¹⁴⁰Sn in the f7/2–p3/2–p1/2–h9/2–f5/2 shell model with a contact force

¹⁴⁰Sn is modelled as eight neutrons outside an inert ¹³²Sn core, in the finite basis of the orbits 1f7/2, 2p3/2, 2p1/2, 0h9/2 and 1f5/2 at ε = 0, 0.9, 1.4, 1.6 and 2 MeV. They interact only through the contact force −C b³ δ(r₁ − r₂), for oscillator orbitals of length b, with C = 60 MeV. Bound the ground-state energy E, the lowest of 417,633 levels.

Bounds are rounded outwards (lower ones down, upper ones up). Gaps come from the printed numbers, and each set of other percentages is rounded to sum to 100%, counting any unlisted rest.

Some diagonal elements of the interaction V, in MeV:
f7/2–f7/2, J = 0, 2, 4, 6: −2.07, −0.49, −0.24, −0.12
f7/2–p3/2, J = 2…5: −0.66, 0, −0.20, 0
f7/2–p1/2, J = 3, 4: 0, −0.29
p3/2–p3/2, J = 0, 2: −1.74, −0.35
p3/2–p1/2, J = 1, 2: 0, −0.69
p1/2–p1/2, J = 0: −0.87
Between J = 0 pairs in f7/2, p3/2, p1/2, h9/2, f5/2, V ≈ [−2.07, −0.91, −0.64, −1.14, −1.79; −0.91, −1.74, −1.23, −0.68, −0.79; −0.64, −1.23, −0.87, −0.48, −0.56; −1.14, −0.68, −0.48, −2.37, −0.99; −1.79, −0.79, −0.56, −0.99, −1.55].

Average over all determinants of (f7/2)⁸. Pair counts times means of the unrounded V are 28·(−0.296) for f7/2–f7/2. With Σε = 0, this centroid gives E ≤ −8.28.

H is the sum over 28 pairs of V + (ε₁ + ε₂)/7, whose lowest eigenvalues are at least −5.291 (J = 0), −1.872 (J = 2), −1.358 (J = 0) and −1.074 (J = 4). So E ≥ 28·(−5.291) ≥ −148.15. By Yang's bound one pair state holds at most 8·24/(2·30) = 16/5 pairs, so filling the multiplets gives E ≥ (16/5)·(−5.291) + 16·(−1.872) + (16/5)·(−1.358) + (28/5)·(−1.074) ≥ −57.25.

Minimizing ⟨H⟩ over two-body density matrices that obey necessary conditions gives a lower bound. Coupled to good angular momentum, the matrix has 241 entries. D, Q and G require ⟨O†O⟩ ≥ 0 for O = aa, a†a† and a†a, and T1 and T2 require ⟨O†O + OO†⟩ ≥ 0 for a†a†a† and a†a†a, in blocks labelled by the rank of O. Where a row's optimum clearly violates a block not yet imposed, one is named.
conditions | blocks, largest size | E ≥ | gap | violated eigenvalue | time
D | 9, 11 | −148.132 | 1939% | G(1): −2.1 | 60 ms
DQ | 18, 11 | −148.132 | 1939% | G(1): −2.1 | 90 ms
DG | 19, 20 | −15.349 | 3.0% | T2(3/2): −0.060 | 0.3 s
DQG | 28, 20 | −15.349 | 3.0% | T2(3/2): −0.060 | 0.3 s
+T1 | 40, 65 | −15.349 | 3.0% | T2(3/2): −0.060 | 4 s
+T2 | 53, 204 | −15.159 | 0.28% | – | 57 s
From above, Hartree–Fock (0.1 s) gives −8.289, seniority 0 (49 states, 0.1 s) gives −15.132 and diagonalization (417,633 states, 46 s) gives −15.140. So −15.159 ≤ E ≤ −15.140 MeV, with the lower bound from the +T2 row, whose own certificate isn't printed. Gaps to that upper bound are shares of 6.860 MeV, the trial state's gain below the centroid.

In the trial state, the DQG certificate's squares make up its gap of 0.209 MeV (D 68%, G 32%). Of its 10 G blocks, these matter most. Listed, from unrounded values, are the lowest eigenvalue at the DQ optimum, the MeV lost if the block is dropped, its squares' value in the trial state, and the main transitions in its leading square.
block | eigenvalue | loss | value | transitions
(1) | −2.06 | 11 | 0.01 | 32% h9/2→h9/2, 25% f5/2→f7/2, 13% f5/2→f5/2
(3) | −2.06 | 3.1 | 0.02 | 36% h9/2→h9/2, 17% h9/2→f5/2, 10% f5/2→h9/2
(5) | −2.06 | 1.4 | 0.01 | 24% h9/2→f5/2, 24% h9/2→h9/2, 15% h9/2→f7/2
(2) | −2.02 | 0.021 | 0.01 | 15% f5/2→f7/2, 14% p3/2→f7/2, 10% p1/2→p3/2
(4) | −2.02 | 0.0094 | 0.01 | 23% f5/2→f7/2, 17% h9/2→f7/2, 13% h9/2→p1/2

The orbits' occupations (uncertified), and the number of pairs in the fullest J = 0 state, with I the total spin:
optimum | f7/2 | p3/2 | p1/2 | h9/2 | f5/2 | pairs | ⟨I²⟩
DQ | 2.75 | 1.32 | 0.63 | 1.64 | 1.68 | 28.00 | −623.0
DQG | 4.32 | 1.24 | 0.46 | 0.98 | 1.00 | 2.82 | 0.0
+T1 | 4.32 | 1.24 | 0.46 | 0.98 | 1.00 | 2.82 | 0.0
+T2 | 4.17 | 1.27 | 0.49 | 1.03 | 1.04 | 2.87 | 0.04
Hartree–Fock | 8.00 | 0 | 0 | 0 | 0 | 1.00 | 0
seniority 0 | 4.12 | 1.29 | 0.49 | 1.05 | 1.05 | 2.89 | 0
diagonalization | 4.14 | 1.29 | 0.49 | 1.05 | 1.05 | 2.88 | 0

With ⟨H⟩ ≤ −15.13 (just above the upper bound) added, the last rung proves that the lowest state has, on average, 3.88 to 4.46 nucleons in f7/2, 1.06 to 1.49 in p3/2, 0.36 to 0.63 in p1/2, 0.83 to 1.25 in h9/2 and 0.86 to 1.22 in f5/2. So f7/2 holds at least 3.54 fewer than the 8 of simple filling.